An interlayer exciton above a metal gate in a magnetic field

The carriers' planes are d = 2 apart, and the nearer is 1 from the gate, so v = 1/√(r² + 4) − 1/√(r² + 16). In excitonic units the relative motion in the continuum plane has H = −½∇² + V, with V = −v + 0.005r² for equal masses and zero pseudomomentum in a field B = 0.2. Enclose E, the lowest level with angular momentum m = 0.

Bounds are rounded outwards (lower ones down, upper ones up), and coefficients so as to raise the parabola. Gaps and percentages come from the printed numbers.

Near 0, v ≈ 0.25, and far out v ≈ 6/r³. Since V ≥ −1/r, the Coulomb level with no nodes, n = 1/2, gives E ≥ −1²/(2·0.5²) = −2. V is concave in r², so it lies below the parabola −0.1778 + 0.01757r² that touches at r = 2.3. Its frequency is ω = √0.03514, so E ≤ −0.1778 + ω ≤ 0.0097.

The positive function ψ = (r + 4.4)^(5.28) exp(−1.2r) has
  Hψ/ψ = V − 0.72 + 6.936/(r + 4.4) − 11.2992/(r + 4.4)².
Interval arithmetic shows that this exceeds −0.025 everywhere, so by Barta's theorem E does too.
Some values, each from the unrounded v:
r | r·v | V | parabola | Hψ/ψ
0.07 | 0.0175 | −0.250 | −0.178 | 0.0165
0.2 | 0.0496 | −0.248 | −0.177 | 0.00621
0.5 | 0.119 | −0.236 | −0.173 | −0.0108
1 | 0.205 | −0.200 | −0.160 | −0.0227
2 | 0.260 | −0.110 | −0.108 | −0.0221
3 | 0.232 | −0.0324 | −0.0197 | −0.0214
5 | 0.148 | 0.0955 | 0.261 | −0.0145
10 | 0.0521 | 0.495 | 1.58 | 0.202

Temple's E ≥ ⟨H⟩ − variance/(ρ − ⟨H⟩) needs a floor ρ under all but one level of m = 0. Counting nodes in a staircase below V gives ρ = 0.234. The trial φ = (1 + 0.66r)exp(−0.66r) has Hφ = (0.4356 − 0.143748r)exp(−0.66r) + Vφ, so ⟨H⟩ ≈ 0.07260 − 0.12774 + 0.03826 = −0.01688, the first term being kinetic, with variance 0.00172. Subtracting 0.00172/0.251 gives E ≥ −0.0238.

Lehmann's and Ritz's bounds from (1 + αr)exp(−αr), with a geometric sequence of α chosen afresh in each row. The moments (uncertified) are Ritz's, and the variance is that of the mixture with the highest Temple bound. Gaps are relative to the last ⟨v⟩.
functions | first α | ratio | ⟨r⟩ | ⟨v⟩ | variance | lower | upper | gap/⟨v⟩ | seconds, given the α
1 | 0.66 | – | 2.36 | 0.128 | 0.0017 | −0.0238 | −0.0168 | 0.053 | 0.02
2 | 0.88 | 1.2 | 2.18 | 0.133 | 1.6e-4 | −0.02046 | −0.01991 | 0.0041 | 0.03
3 | 0.63 | 1.2 | 2.19 | 0.133 | 7.5e-5 | −0.020123 | −0.020061 | 4.7e-4 | 0.03
5 | 0.4 | 1.2 | 2.18 | 0.133 | 7.7e-6 | −0.0200991 | −0.0200914 | 5.8e-5 | 0.05
8 | 0.5 | 1.2 | 2.18 | 0.133 | 1.4e-7 | −0.02009372 | −0.02009325 | 3.5e-6 | 0.07
12 | 0.7 | 1.2 | 2.18 | 0.133 | 1.6e-8 | −0.020093344 | −0.020093298 | 3.5e-7 | 0.1

So −0.020093344 ≤ E ≤ −0.020093298. Half of the variance comes from r < 2.9 with one function, and from r < 10 with 12. Relative to ⟨v⟩, the earlier lower bounds fall short of the best upper one by 1490% (Coulomb) and 3.7% (Barta).

Some low levels:
m, level | parabola | lower | upper
0, 1 | 0.0097 | −0.02010 | −0.02009
1, 1 | 0.1583 | 0.13785 | 0.13786
0, 2 | 0.2747 | 0.23904 | 0.23905
2, 1 | 0.2747 | 0.26321 | 0.26322
1, 2 | 0.3825 | 0.35427 | 0.35431
0, 3 | 0.4869 | 0.45355 | 0.45392
So 2p lies at least 0.101 below 2s.